A spin-1 Coulomb problem with spin–orbit coupling along one axis, in a Zeeman field

In effective atomic units, H = ½p² + 0.4S_yp_z − 0.2S_z − 1/r, with spin-1 matrices S. Enclose E, the lowest level with L_z = m = 1 and odd parity under z → −z combined with 2S_z² − 1, in the 3D continuum.

Bounds, including intermediate ones, are rounded outwards (lower ones down, upper ones up). Gaps and percentages come from the printed numbers.

Without the attraction, H₀ has the lowest band ½p² − √((0.4p_z)² + 0.2²). At its minimum the spin lies along the field, and the energy is E₀ = −0.2.

Absorbing the coupling into a matrix gauge field costs at most 0.16/2, so the diamagnetic inequality at m = 1 gives E ≥ −0.125 − 0.08 − 0.2 = −0.405. Giving 0.295p² to the attraction puts its lowest level in this sector, n = 2, at −0.125/0.59. Then the band of H₀ − 0.295p² starts at −0.4²/0.82 − 0.41·0.2²/0.32 ≥ −0.24638. Together, E ≥ −0.45825. From above, the trial function r e^(−λr) with nℓ, spin = 2p, 0 has ⟨H⟩ = 0.5λ² − 0.5λ, and λ = 0.5 gives E ≤ −0.125.

To prove E ≥ ε, show that H − ε has no negative eigenvalue. For a share t of the kinetic energy, write H − ε = [t(p² + λ²)/2 − 1/r] + W. The bracket is diagonal in the Sturmians, which are Coulomb functions with the common exponent λ and ⟨1/r⟩ = 1. Its entries are tλn − 1, with n = radial nodes + ℓ + 1, so only the first few are negative. If W ≥ 0, then W ≥ WP(PWP)⁻¹PW for any projector P (Aronszajn), and with P on a few Sturmians that leaves a finite matrix. For one function φ, with w = ⟨s, Wφ⟩ on each Sturmian s, the determinant changes sign, so that one negative eigenvalue is lifted, if ⟨φ, Wφ⟩ + Σw²/(tλn − 1) < 0. Sturmians left out of a table have w = 0.

Take t = 0.52, λ = 0.7 and ε = −0.355. Then the band of H₀ − 0.26p² starts at −0.4²/0.96 − 0.48·0.2²/0.32 = −17/75. That is at least ε + tλ²/2 = −0.2276, so W ≥ 0. For the single Sturmian φ with nℓ, spin = 2p, 0, which S_z annihilates,
  Wφ = [0.672/r + 0.11 + 0.4S_yp_z]φ.
The table has each operator's element between s and φ at λ = 1. By scaling, w is their sum with the weights 0.11/0.7 ≈ 0.15714 and 0.4, plus 0.672 for s = φ.
s (nℓ, spin) | overlap | S_yp_z | w | tλn − 1 | w²/(tλn − 1)
2p, 0 | 2 | 0 | 0.9863 | −0.272 | −3.576
3p, 0 | −1 | 0 | −0.1571 | 0.092 | 0.2683
3d, +1 | 0 | √2/2 | 0.2828 | 0.092 | 0.8693
3d, −1 | 0 | −√2/2 | −0.2828 | 0.092 | 0.8693
The last column and ⟨φ, Wφ⟩ = 0.9863 add up to −0.58 < 0. That lifts the bracket's only negative entry, so E ≥ −0.355.

Now P takes all Sturmians with n ≤ N. The upper bound is Rayleigh–Ritz's in the same shells, with its own λ, and both are checked in interval arithmetic.
N | functions | λ | t | lower | upper | gap/binding | seconds, given λ
2 | 1 | 0.7 | 0.52 | −0.355 | −0.12 | 2.7 | 0.009
3 | 4 | 0.65 | 0.47 | −0.317 | −0.271 | 0.52 | 0.009
4 | 8 | 0.65 | 0.41 | −0.2960 | −0.2844 | 0.13 | 0.009
6 | 21 | 0.5 | 0.51 | −0.28856 | −0.28812 | 0.0050 | 0.01
8 | 40 | 0.6 | 0.42 | −0.2883249 | −0.2883172 | 8.7e-5 | 0.01
11 | 80 | 0.6 | 0.42 | −0.288321010 | −0.288320989 | 2.4e-7 | 0.01
The binding energy obeys 0.088320989 ≤ E₀ − E ≤ 0.088321010, and relative gaps use its lower end. The earlier lower bounds fall short of the best upper one by 132% (diamagnetic inequality), 192% (shared kinetic energy) and 75% (one-function projection).

Perturbation theory from −1/8 adds −0.08 (ℓ = 2) at second order. Its total, −0.2050, is above the best upper bound by 94% of the binding energy.

Keeping only the lowest angular momenta, at N = 8 and the same λ, with t searched afresh:
max ℓ | its weight in ψ at N = 11 (uncertified) | lower | upper
1 | 0.1260 | −0.353 | −0.12
2 | 0.7628 | −0.317 | −0.272
3 | 0.0695 | −0.2948 | −0.2847
4 | 0.0373 | −0.2896 | −0.28754
5 | 0.0032 | −0.28851 | −0.28817

The best Ritz function's moments (uncertified), with the first trial's in brackets, are ⟨1/r⟩ ≈ 0.177 (0.250), ⟨r⟩ ≈ 6.86 (5.00), ⟨S_yp_z⟩ ≈ −0.220 (0) and ⟨S_z⟩ ≈ 0.779 (0).

Other levels, bounded the same way:
sector | level | lower | upper | level − E ≥ | ≤
m = 0, even parity | 1 | −0.733037 | −0.733036 | −0.444717 | −0.444714
m = 0, odd parity | 1 | −0.590361 | −0.590360 | −0.302041 | −0.302038
m = 1, even parity | 1 | −0.341052 | −0.341051 | −0.052732 | −0.052729

Varying a factor on the coupling:
factor | E₀ | binding at least | at most
0.3 | −0.2 | 0.057609 | 0.057610
0.7 | −0.2 | 0.068783 | 0.068784
1 | −0.2 | 0.088320 | 0.088322
1.4 | −0.2206 | 0.118253 | 0.118254